A sum of squares for the Ising model in a tilted field on a bow tie

Each site has a spin ½ with Pauli matrices X, Y, Z, and a string is a product of these. Enclose the lowest eigenvalue E₀ of
  (a) H = −Z₁Z₂ − Z₁Z₃ − Z₂Z₃ − Z₃Z₄ − Z₃Z₅ − Z₄Z₅ − 4X₁ − 4X₂ − 4X₃ − 4X₄ − 4X₅ − 2Z₁ − 2Z₂ − Z₃ − 2Z₄ − 2Z₅
  (b) H = Z₁Z₂ − 3Z₁Z₃ − 3Z₂Z₃ − 3Z₃Z₄ − 3Z₃Z₅ + Z₄Z₅ − 2X₁ − 2X₂ − 2X₃ − 2X₄ − 2X₅ − Z₁ − Z₂ − Z₃ − Z₄ − Z₅

(a) Giving each term its own lowest eigenvalue, E₀ ≥ −35. The aim is to write the energy as a constant plus squares A†A, whose means cannot be negative. H is unchanged by the site permutations (1 4 2 5) and (1 2). Average the ground state over the group that these generate, and write ≃ between operators that then have equal means. Then H ≃ −2Z₁Z₂ − 4Z₁Z₃ − 16X₁ − 4X₃ − 8Z₁ − Z₃. In A†A, two strings with real coefficients leave a cross term only if they commute, and a relative factor i reverses that. Take
  A₁ = 8 − 8X₁ − 4Z₁ − iY₁Z₂ − 2iY₁Z₃
    A₁†A₁ = 149 − 128X₁ − 64Z₁ − 16Z₁Z₂ − 32Z₁Z₃ + 8X₁Z₂ + 16X₁Z₃ + 4Z₂Z₃ ≃ 149 − 128X₁ − 64Z₁ − 16Z₁Z₂ − 28Z₁Z₃ + 8Z₁X₂ + 16X₁Z₃
  A₂ = 2 + 4X₂ + Z₂ − 10Z₃ + 8iY₃
    A₂†A₂ = 185 + 16X₂ + 4Z₂ − 40Z₃ − 80X₂Z₃ − 20Z₂Z₃ − 160X₃ ≃ 185 + 16X₁ + 4Z₁ − 40Z₃ − 80X₁Z₃ − 20Z₁Z₃ − 160X₃
Let W = 5A₁†A₁ + A₂†A₂, and compare it with the energy term by term:
operator | coefficient in W | in 40H
Z₁Z₂ | 5·(−16) = −80 | −80
Z₁Z₃ | 5·(−28) − 20 = −160 | −160
X₁ | 5·(−128) + 16 = −624 | −640
X₃ | −160 | −160
Z₁ | 5·(−64) + 4 = −316 | −320
Z₃ | −40 | −40
Z₁X₂ | 5·8 = 40 | 0
X₁Z₃ | 5·16 − 80 = 0 | 0
1 | 5·149 + 185 = 930 | 0
So 40H ≃ W − 930 − 16X₁ − 4Z₁ − 40Z₁X₂. As ⟨W⟩ ≥ 0 and no string's mean exceeds 1 in size, E₀ ≥ (−930 − 16 − 4 − 40)/40 = −99/4 = −24.75.

For an upper bound, take these blocks side by side (unnormalized, with Z = 1 on ↑):
  2|↑⟩ + |↓⟩ on site 1, with ⟨X₁⟩ = 4/5, ⟨Z₁⟩ = 3/5
  2|↑⟩ + |↓⟩ on site 2, with ⟨X₂⟩ = 4/5, ⟨Z₂⟩ = 3/5
  2|↑⟩ + |↓⟩ on site 3, with ⟨X₃⟩ = 4/5, ⟨Z₃⟩ = 3/5
  2|↑⟩ + |↓⟩ on site 4, with ⟨X₄⟩ = 4/5, ⟨Z₄⟩ = 3/5
  2|↑⟩ + |↓⟩ on site 5, with ⟨X₅⟩ = 4/5, ⟨Z₅⟩ = 3/5
A term's mean is the product of its parts' means in the blocks. This gives ⟨H⟩ = −(3/5)·(3/5) − (3/5)·(3/5) − (3/5)·(3/5) − (3/5)·(3/5) − (3/5)·(3/5) − (3/5)·(3/5) − 4·(4/5) − 4·(4/5) − 4·(4/5) − 4·(4/5) − 4·(4/5) − 2·(3/5) − 2·(3/5) − 3/5 − 2·(3/5) − 2·(3/5) = −23.56.

Hence −24.75 ≤ E₀ ≤ −23.56, a gap of 5.1% of the trial energy's depth below the spectrum's mean (at 0). Numerically (uncertified) E₀ ≈ −23.7092, so the lower bound has 87% of the slack. Of the unrounded lower bound's slack in the ground state, in shares rounded to add up, the squares in turn hold 18%, 17%, and the leftover terms 65%.

(b) Term by term, E₀ ≥ −29. Average as before. Then H ≃ 2Z₁Z₂ − 12Z₁Z₃ − 8X₁ − 2X₃ − 4Z₁ − Z₃. Take
  A₁ = 4X₄ − 3Z₄ + iY₃ + 5iY₄
    A₁†A₁ = 51 − 40Z₄ − 30X₄ + 10Y₃Y₄ ≃ 51 − 40Z₁ − 30X₁ + 10Y₁Y₃
  A₂ = 10Z₃ − 10Z₄ − 2Z₅ − 2iY₃ + 5iY₄
    A₂†A₂ = 233 − 200Z₃Z₄ − 40Z₃Z₅ − 40X₃ + 40Z₄Z₅ − 100X₄ − 20Y₃Y₄ ≃ 233 − 240Z₁Z₃ − 40X₃ + 40Z₁Z₂ − 100X₁ − 20Y₁Y₃
Let W = 2A₁†A₁ + A₂†A₂:
operator | in W | in 20H
Z₁Z₂ | 40 | 40
Z₁Z₃ | −240 | −240
X₁ | 2·(−30) − 100 = −160 | −160
X₃ | −40 | −40
Z₁ | 2·(−40) = −80 | −80
Z₃ | 0 | −20
Y₁Y₃ | 2·10 − 20 = 0 | 0
1 | 2·51 + 233 = 335 | 0
So 20H ≃ W − 335 − 20Z₃. Thus E₀ ≥ (−335 − 20)/20 = −71/4 = −17.75.

For an upper bound, take these blocks side by side:
  3|↑⟩ + |↓⟩ on site 1, with ⟨X₁⟩ = 3/5, ⟨Z₁⟩ = 4/5
  3|↑⟩ + |↓⟩ on site 2, with ⟨X₂⟩ = 3/5, ⟨Z₂⟩ = 4/5
  7|↑⟩ + |↓⟩ on site 3, with ⟨X₃⟩ = 7/25, ⟨Z₃⟩ = 24/25
  3|↑⟩ + |↓⟩ on site 4, with ⟨X₄⟩ = 3/5, ⟨Z₄⟩ = 4/5
  3|↑⟩ + |↓⟩ on site 5, with ⟨X₅⟩ = 3/5, ⟨Z₅⟩ = 4/5
This gives ⟨H⟩ = (4/5)·(4/5) − 3·(4/5)·(24/25) − 3·(4/5)·(24/25) − 3·(24/25)·(4/5) − 3·(24/25)·(4/5) + (4/5)·(4/5) − 2·(3/5) − 2·(3/5) − 2·(7/25) − 2·(3/5) − 2·(3/5) − 4/5 − 4/5 − 24/25 − 4/5 − 4/5 = −17.456.

Hence −17.75 ≤ E₀ ≤ −17.456, a gap of 1.7% of the trial energy's depth below the spectrum's mean (at 0). Numerically E₀ ≈ −17.5794, so the lower bound has 58% of the slack. The squares hold 46%, 40%, and the leftover terms 14%.